Resonant atoms and molecules on the two-leg ladder at filling 1

Each site of the infinite two-leg ladder holds any number of atoms a and molecules b, with n = n_a + 2n_b. A site has 2 leg bonds and 1 rung bond.
H = −Σ_leg K_ij − Σ_rung K_ij + Σ u_i, with K_ij = a_i†a_j + ½b_i†b_j + h.c. and u = n(n − 1) + n_b − ½(b†a² + h.c.).
Bound e, the lowest energy per site at mean density ⟨n⟩ = 1.

Bounds and percentage ranges are rounded outwards (lower ends down, upper ends up), and the tail's coefficients down. Gaps and other percentages come from the printed numbers.

Anderson's bound writes H as a sum of overlapping cluster Hamiltonians h, each at least its lowest level. A chemical potential handles the density: replacing u by v = u + 1.2n shifts e by 1.2. Each h conserves N = Σ n, so small N can be diagonalized (levels at or near the minimum are rounded down, to certified floors). For the tail of large N, h is bounded by a sum of one-site floors, since ±K_ij ≤ n_i + n_j, and b†a² + h.c. ≤ 4n_b + ¼n_a(n_a − 1) gives u ≥ −(11/8)n + (7/8)n².
A leg bond has h = −K₁₂ + (1/3)(v₁ + v₂). On |b, 0⟩, |a, a⟩, |a², 0⟩ (symmetrized) it is [1.3, 0, −(1/6)√2; 0, 0.8, −2; −(1/6)√2, −2, 22/15]. For N = 0…6 the lowest levels are 0, −0.6, −0.9049, −0.9045, −0.595, 0.027, 0.963. For whole n the floor is (7/24)n² − (127/120)n ≥ n − 107/30 on each end, so h ≥ N − 107/15, which is at least −0.1334 from N = 7 on.
A rung bond has the same h as a leg bond.
So e ≥ −1.2 − 0.9049 + 1/2 × (−0.9049) ≥ −2.558.

For the star of bonds around a site, let h be 0.6u + 0.72n at the centre, plus the mean of 0.27u + 0.65n − K over its 2 leg neighbours, plus 0.13u + 0.33n − 0.5K for its rung neighbour. For N = 0…7 the lowest levels are 0, −0.365, −0.576, −0.676, −0.6779, −0.589, −0.412, −0.15, and none is below 0.195 from there to N = 12. For whole n the floor is 0.525n² − 1.605n ≥ 0.6n − 2.31 on the centre, 0.11812n² − 0.36063n ≥ 0.6n − 1.9526 on each of 2 tips and 0.11375n² − 0.34875n ≥ 0.6n − 1.975 on one tip, so h ≥ 0.6N − 8.1902, which is at least −0.3902 from N = 13 on. The stars add up to H with u replaced by u + 1.7n, so e ≥ −1.7 − 0.6779 ≥ −2.378.

Trial states bound e from above. The best Gutzwiller product of one-site states that was found has probabilities P(0), P(1), … ≈ 0.292, 0.461, 0.205, 0.038, 0.004, <0.001, … with |⟨a⟩| = 0.98 and |⟨b⟩| = 0.06. From its unrounded amplitudes, on-site energy 0.6383 and hopping −2.8588 give e ≤ −2.220. Products of clusters of 2 sites, holding all the rung bonds, give −2.230. Matrix-product states of bond dimension 2, 4, 8 and 12 give −2.263, −2.276, −2.278 and −2.278.

In the table, a cluster's bonds first have equal weights within a class, each with its share of its ends. Then each u, n and bond gets its own weight. The chemical potential is optimized for every entry. Sectors up to the listed N (lower for a row's smaller clusters) are certified one by one, on symmetric states, which hold the lowest level by Perron–Frobenius. Gaps from the reweighted bounds to −2.278 are relative to T = 2.87, the size of the hopping energy in the matrix-product state.
clusters | sites | N ≤ | states in the largest sector | e ≥ (equal) | e ≥ (reweighted) | gap | seconds
bonds | 2, 2 | 18 | 195 | −2.558 | −2.558 | 9.8% | 0.4
pairs of adjacent bonds of one class + rung bonds | 3, 2 | 11 | 458 | −2.478 | −2.467 | 6.6% | 0.4
stars | 4 | 14 | 7656 | −2.381 | −2.378 | 3.5% | 1
4-rings | 4 | 14 | 3660 | −2.390 | −2.390 | 3.9% | 0.3

Once averaged over the lattice's symmetries, a state has the same ⟨n⟩, ⟨u⟩ and ⟨K⟩ throughout each class, and reweighting exploits that. The optimum of the equally weighted stars has these uncertified averages:
part | averages | its best share of the class's u or K
α: 1 site of degree 3 | ⟨n⟩ = 1.00, ⟨u⟩ = 0.550 | 0.60
β: 2 sites of degree 1 | ⟨n⟩ = 1.00, ⟨u⟩ = 0.501 | 0.27
γ: 1 site of degree 1 | ⟨n⟩ = 1.00, ⟨u⟩ = 0.501 | 0.13
2 leg bonds α–β | ⟨K⟩ = 1.94 | 1.00
1 rung bond α–γ | ⟨K⟩ = 1.94 | 1.00
After reweighting, ⟨u⟩ = 0.529 on sites, ⟨K⟩ = 1.94 on leg bonds and ⟨K⟩ = 1.94 on rung bonds. Leaving the weights of n or of u unoptimized gives −2.379 or −2.381. With all weights free, also making equivalent sites agree on every P(n) up to n = 4 adds nothing visible. At the reweighted optimum (−2.378) the 4-site cluster has N = 4, and P(n) ≈ 0.260, 0.506, 0.210, 0.024, <0.001, … on a site of degree 3, against 0.277, 0.483, 0.207, 0.031, 0.002, <0.001, … in the matrix-product state. Thus −2.378 ≤ e ≤ −2.278, and the Gutzwiller bound is too high by 2.0% to 5.6% of T.

With the hopping scaled by s, using reweighted stars:
s | e ≥ | Gutzwiller e ≤
1/4 | −0.312 | −0.218
1/2 | −0.956 | −0.831
3/4 | −1.657 | −1.513
5/4 | −3.109 | −2.940
3/2 | −3.844 | −3.667
2 | −5.325 | −5.136
As e is concave in s, the true hopping energy at s = 1 is at least (−5.325 + 2.278)/1 = −3.047 and at most (−2.278 + 0.956)/0.5 = −2.644.